Bounds on the charge gap of a C₁₂H₁₂ hydrocarbon with one heptagon in the extended Hubbard model

The molecule is C₁₂H₁₂, with the SMILES C=CC(C=C)=C1C=CC=CC=C1. Its 12 carbons, numbered in that order, have one π orbital each, and the 12 bonds are 1–2–3–4–5, 6–7–…–12, 3–6 and 6–12. The Hamiltonian is H = −t Σ hᵢⱼ + U Σ nᵢ↑nᵢ↓ + V Σ (nᵢ − 1)(nⱼ − 1), where hᵢⱼ = Σσ (c†ᵢσ cⱼσ + h.c.) hops along a bond. Here t = 1, U = 4 and V = 1.5 on the bonds, so energies are in units of t.

E(N) is the lowest energy of this finite lattice model with N π electrons and any spin. We bound Δ = E(13) + E(11) − 2E(12), the model's ionization energy less its electron affinity.

Bounds are rounded outwards (lower ones down, upper ones up). Differences and percentages come from the printed numbers.

The Hückel levels are −2.2263, −1.7736, −1.2470, −1.1865, −1, −0.1111, 0.4450, 0.5703, 1, 1.5421, 1.8019 and 2.1851, so 12 free electrons close a shell below a gap of 0.5561. Atom by atom, the frontier orbitals are (0.49, 0.05, −0.48, 0.05, 0.49, −0.16, 0.23, 0.19, −0.21, −0.21, 0.19, 0.23) at −0.1111 and (0, 0, 0, 0, 0, 0, 0.52, −0.23, −0.42, 0.42, 0.23, −0.52) at 0.4450. The interaction alone is least for occupations such as 111111111110, 111111111111 and 211111111111, with 11, 12 and 13 electrons.

energy | N = 11 | N = 12 | N = 13 | second difference
free electrons | −14.9779 | −15.0890 | −14.6440 | 0.5561
least interaction energy | 0 | 0 | 4 | 4
best determinant found (upper bounds) | −8.943 | −7.381 | −4.674 | 1.145
Lanczos vector (upper bounds) | −10.257 | −8.776 | −5.959 | 1.336

The Lanczos vectors have spins 1/2, 0 and 1/2. To prove Δ > 0, lower bounds on E(11) and E(13) must add up to more than 2×(−8.776) = −17.552. For each N we minimize ⟨H⟩ over moments for which ⟨A†B⟩ is a positive semidefinite matrix and ⟨A†(Σnᵢ − N)⟩ = 0, averaging over the four permutations of the atoms that preserve H, and verify the dual solution in interval arithmetic. For N = 11 and 13 every multiplet has a member with total Sᶻ = ½, so that is fixed too. Rung 0 draws A and B from 1, cᵢσ, nᵢ, nᵢ↑nᵢ↓, cᵢ↑cᵢ↓ and the spins Sᵢ, and each later rung adds a family, all together with adjoints, spin-rotated images and i ↔ j.

rung | added | most moments | seconds | E(11) ≥ | E(12) ≥ | E(13) ≥ | Δ ≥ | Δ ≤
0 | – | 396 | 0.9 | −16.151 | −14.926 | −11.783 | −10.382 | 13.636
1 | nᵢ↓cᵢ↑ on the 12 atoms | 566 | 1.3 | −13.897 | −12.290 | −9.722 | −6.067 | 8.364
2 | c†ᵢσ cⱼσ′ and cᵢσ cⱼσ′ on the 12 bonds | 1462 | 12 | −11.356 | −9.925 | −7.319 | −1.123 | 3.634
3 | Sᶻᵢcⱼ↑ + S⁻ᵢcⱼ↓ on the 12 bonds | 2000 | 20 | −11.183 | −9.629 | −7.074 | −0.705 | 3.042
4 | nᵢcⱼ↑ on the 12 bonds | 2868 | 49 | −10.964 | −9.479 | −6.873 | −0.285 | 2.742
5 | c†ⱼ↓cᵢ↑cᵢ↓ on the 12 bonds | 4026 | 107 | −10.833 | −9.367 | −6.726 | −0.007 | 2.518

No rung decides the sign of Δ, which the trial states put at 1.336. The last brackets on the three energies are 0.576, 0.591 and 0.767 wide, which makes that on Δ 2.525 wide, or 189% of the trial states' |Δ|.

Rung 4 gives these bounds when it is told less about the sector.

rung 4 with | E(11) ≥ | E(12) ≥ | E(13) ≥ | Δ ≥ | Δ ≤
no condition on Sᶻ | −11.062 | −9.479 | −6.947 | −0.457 | 2.742
only ⟨Σnᵢ⟩ = N | −11.062 | −9.479 | −6.948 | −0.458 | 2.742

These are some of the last rung's uncertified moments, with the symmetry-averaged trial states' in brackets.

moment | N = 11 | N = 12 | N = 13
⟨n₁⟩ | 0.915 (0.947) | 1.010 (1.012) | 1.103 (1.131)
⟨n₂⟩ | 0.967 (0.983) | 1.001 (1.000) | 1.029 (0.986)
⟨n₃⟩ | 0.883 (0.933) | 1.018 (1.022) | 1.151 (1.240)
⟨n₆⟩ | 0.937 (0.897) | 0.998 (1.020) | 1.043 (0.944)
⟨n₇⟩ | 0.886 (0.878) | 0.990 (0.971) | 1.113 (1.172)
⟨n₈⟩ | 0.916 (0.890) | 0.997 (1.007) | 1.071 (1.014)
⟨n₉⟩ | 0.906 (0.886) | 0.994 (0.988) | 1.087 (1.106)
Σ⟨nᵢ↑nᵢ↓⟩ | 1.457 (1.549) | 1.760 (1.772) | 2.423 (2.562)

For other values of V rung 3 gives:

V | E(11) | E(12) | E(13) | Δ ≥ | trial Δ | Δ ≤
0 | [−8.757, −8.233] | [−7.287, −6.784] | [−4.641, −3.968] | 0.170 | 1.367 | 2.373
0.5 | [−9.428, −8.771] | [−7.924, −7.335] | [−5.317, −4.488] | −0.075 | 1.411 | 2.589
1 | [−10.209, −9.428] | [−8.680, −7.984] | [−6.105, −5.128] | −0.346 | 1.412 | 2.804
2 | [−12.544, −11.379] | [−11.067, −9.818] | [−8.477, −7.176] | −1.385 | 1.081 | 3.579
4 | [−26.102, −24.820] | [−24.611, −21.514] | [−22.101, −20.822] | −5.175 | −2.614 | 3.580